7 repelling beads joined by 11 springs

Classical beads a to g move in a plane. Each of the springs ab, ad, bc, be, bf, cd, cf, de, df, ef, eg has the energy r²/2, and each of the 21 pairs of beads adds 1/r³, r being their distance. Springs can cross. Enclose the lowest energy E₀.

Bounds are rounded outwards (lower ones down, upper ones up), the best c down, and energies in other dimensions up. Unless stated otherwise, gaps come from the printed bounds, and shares of the gap are rounded so that they add up.

For any w > 0, 1/r³ ≥ m(w) − wr²/2 with m = (5/2)(w/3)^(3/5), and equality at w = 3/r⁵. Giving each pair a weight w leaves Σ m(w) plus a quadratic form in the positions, with the matrix Ω = L − L(w), where L is the springs' graph Laplacian and L(w) that of the weights. So Ω ⪰ 0 proves E₀ ≥ Σ m(w).

Equal weights. The degrees are 2, 4, 3, 4, 4, 4, 1, and det(λ − L) = λ(λ − 4)(λ⁵ − 18λ⁴ + 120λ³ − 362λ² + 478λ − 210). Its lowest nonzero root, 0.8563, must cover the eigenvalue 7w of L(w), so w = 0.1223 (rounded down) and E₀ ≥ 7.69.

Paths. There are 11, 8, 2 pairs at graph distances D = 1, 2, 3. Try w = c/D⁵. By Cauchy–Schwarz a pair's r² is at most D times the sum of r² along a shortest path, so it loads each spring there by c/D⁴, shared equally among such paths. The loads, divided by c, are
eg: 1 + 3/16 + 2/81 = 1.2122
be de: 1 + (25/12)/16 + (5/6)/81 = 1.1405
ab ad: 1 + (7/4)/16 + (1/2)/81 = 1.1155
ef: 1 + (4/3)/16 + (1/3)/81 = 1.0874
bc cd: 1 + (13/12)/16 + (1/3)/81 = 1.0718
bf df: 1 + (3/4)/16 = 1.0469
cf: 1 + (1/3)/16 + (1/3)/81 = 1.0249
Loads up to 1 keep Ω ⪰ 0, so c ≈ 0.825. The unrounded c gives m ≈ 1.1522, 0.1440, 0.0427 and E₀ ≥ 13.91. Testing Ω directly allows c = 0.8744, for 14.40.

Free weights. E is convex in the Gram matrix of the beads, so its minimum in 6 dimensions is easy to find, and its unrounded distances give the best w, here rounded down.
pairs | D | r | w | m | r in 2D
ab ad | 1 | 1.329 | 0.724 | 1.0654 | 1.28
bc cd | 1 | 1.309 | 0.781 | 1.1150 | 1.09–1.89
be de | 1 | 1.334 | 0.709 | 1.0521 | 1.11–1.92
bf df | 1 | 1.272 | 0.9 | 1.2140 | 1.28–1.29
cf | 1 | 1.231 | 1.06 | 1.3392 | 1.13
ef | 1 | 1.251 | 0.98 | 1.2776 | 1.14
eg | 1 | 1.309 | 0.78 | 1.1141 | 1.30
ac | 2 | 1.823 | 0.148 | 0.4110 | 2.36
ae | 2 | 1.891 | 0.123 | 0.3678 | 2.38
af | 2 | 2.076 | 0.0778 | 0.2794 | 2.32
bd | 2 | 1.477 | 0.426 | 0.7750 | 1.09
bg dg | 2 | 2.515 | 0.0297 | 0.1568 | 2.31–3.22
ce | 2 | 1.969 | 0.101 | 0.3268 | 2.22
fg | 2 | 2.416 | 0.0364 | 0.1771 | 2.32
ag | 3 | 2.986 | 0.0126 | 0.0937 | 3.52
cg | 3 | 3.234 | 0.00848 | 0.0739 | 3.45
Ω has the diagonal 0.191, 0.43, 0.121, 0.43, 0.598, 0.046, 0.103, and exact elimination finds only the positive pivots 0.191, 0.03, 0.005, 0.008, 0.04, 0.001. So E₀ ≥ 15.44. Weights of 14 digits (<0.01 s) give 15.45, and with the best of 150 descents in 2D,
15.45 ≤ E₀ ≤ 17.12.

Relative to the upper bound, the gap is 55% with equal weights, 19% with paths, 16% with the best c and 9.8% with free weights. The relaxed optimum spans 4 dimensions (numerically), with Σx² = 6.79, 2.36, 1.09, 0.281 along its principal axes. The trial has Σx² = 9.03, 3.65. Of the gap, from unrounded values, 3.9% is the quadratic form Ω, and the tangents lose 96.1%, led by the rows of bc (32.9%), be (31.3%) and bd (15.2%). The best energies found in 1D (26.80) and in 3D (15.47) obey the same bound.